Stark shift of iodoallene at 60 kV/cm

Treat iodoallene (SMILES C=C=CI) as a rigid rotor with principal axes a, b and c, ignoring nuclear spin. Its calculated dipole (B3LYP/def2-SVPD) is 1.48 D along the a axis and 0.16 D along the b axis. With no angular momentum about the field, a state is a function of the field's direction n = (x, y, z) in the frame (a, b, c). In GHz, with its rounded rotational constants, a coupling of 0.5034 per D·kV/cm and L = −i n×∇ on the unit sphere,

H = 25.6 L_x² + 1.57 L_y² + 1.49 L_z² − 44.7x − 4.8y.

Bound its lowest eigenvalue E, and how well 60 kV/cm orients the dipole. All claims are about this model, not about experiment.

Bounds, including derived ones and any figure marked "at least", are rounded outwards (lower ones down, upper ones up), and the field term's minimum is rounded down. Gaps and percentages come from the printed bounds.

The field term alone gives E ≥ −44.9570. To use the kinetic energy, take Barta's bound E ≥ min Hψ/ψ with ψ = exp(k·n). The linear part of this local energy is (3.06k_x − 44.7)x + (27.09k_y − 4.8)y, when k_z = 0, and the rest is −25.6(n×k)_x² − 1.57(n×k)_y² − 1.49(n×k)_z². Cancelling the linear part, with k ≈ (14.6, 0.177, 0), proves E ≥ −336, worse than before. The better choice k = (3.5, 0.13, 0) has

Hψ/ψ ≈ −33.99x − 1.2783y − 0.0252x² + 1.3559xy − 18.2525y² − 19.6651z².

Add 19.666(x² + y² + z² − 1), which is zero, and complete the squares:

19.64(x + 0.03452y − 0.8653)² + 1.39(y − 0.03779)² + 0.00086z² − 34.3736.

Done in exact fractions, this gives E ≥ −34.374.

From above, k = (3.8, 0.13, 0) has |⟨n⟩| = coth 2|k| − 1/(2|k|) = 0.8684985, with |k| = 3.802223, and energy (0.8684985/3.802223)(1.53·3.8² + 13.545·0.13² − 44.7·3.8 − 4.8·0.13). Hence E ≤ −33.842.

For a convergent ladder, keep the spherical harmonics up to J, and within the rest replace the field term by its minimum, about −44.9570. That lowers H and leaves only shell J + 1 coupled; higher shells lie above 1.49(J + 2)(J + 3) − 44.9570. At J = 0 the coupled levels solve E = −44.7²/[3(−41.90 − E)] − 4.8²/[3(−17.87 − E)], the rest of shell 1 lies at −17.79, and the bound is the least of all these.

J | lower | Ritz (upper) | gap/|E| | time
0 | −55 | 0 | 162% | 6 ms
1 | −50 | −24 | 77% | 8 ms
2 | −43 | −31 | 35% | 7 ms
3 | −35.5 | −33.3 | 6.5% | 8 ms
4 | −33.95 | −33.79 | 0.47% | 8 ms
5 | −33.8613 | −33.8530 | 0.025% | 9 ms
6 | −33.85756 | −33.85722 | 0.0010% | 10 ms
7 | −33.857432 | −33.857421 | 3.2×10⁻⁵% | 10 ms
8 | −33.857429 | −33.857428 | 3.0×10⁻⁶% | 20 ms

So the exponentials miss E by 1.5% from below and 0.046% from above, and the ladder passes them at J = 4 and J = 5. Second-order perturbation theory, −(44.7²/3.06 + 4.8²/27.09)/3 = −218, is too low by at least 180. Harmonic libration about the field, with quanta 11.57 and 12.88, gives half their sum less 44.9570, or −32.73, too high by at least 1.1. Taken alone, the dipole along a gives [−33.784, −33.783] and the dipole along b gives [−0.28273, −0.28272]; their sum is too low by at least 0.20.

E is concave in the field, and its slope against the relative field is −√(44.7² + 4.8²)⟨cos⟩, for the angle between dipole and field. At 59.4 and 60.6 kV/cm it is at least −33.4681 and −34.24707, against at most −33.85742 midway. So (−33.4681 + 33.85742)/0.01 ≤ √(44.7² + 4.8²)⟨cos⟩ ≤ (−33.85742 + 34.24707)/0.01, and for iodoallene ⟨cos⟩ lies in [0.86598, 0.86672]. The last Ritz state has ⟨n⟩ = (0.868, 0.031, 0), uncertified, for a dipole along (0.994, 0.107, 0). The next eigenvalue of this H, 3.06 above E without a field, lies in [−12.32228, −12.32224] by the last row's matrices, which is 21.5351 to 21.5352 above it.

Gaps and ratios use the printed bounds unless stated. Intermediate decimals and uncertified values are each rounded from full precision. The comparisons with E use the table's best bounds, which are tighter than the worked exponentials'.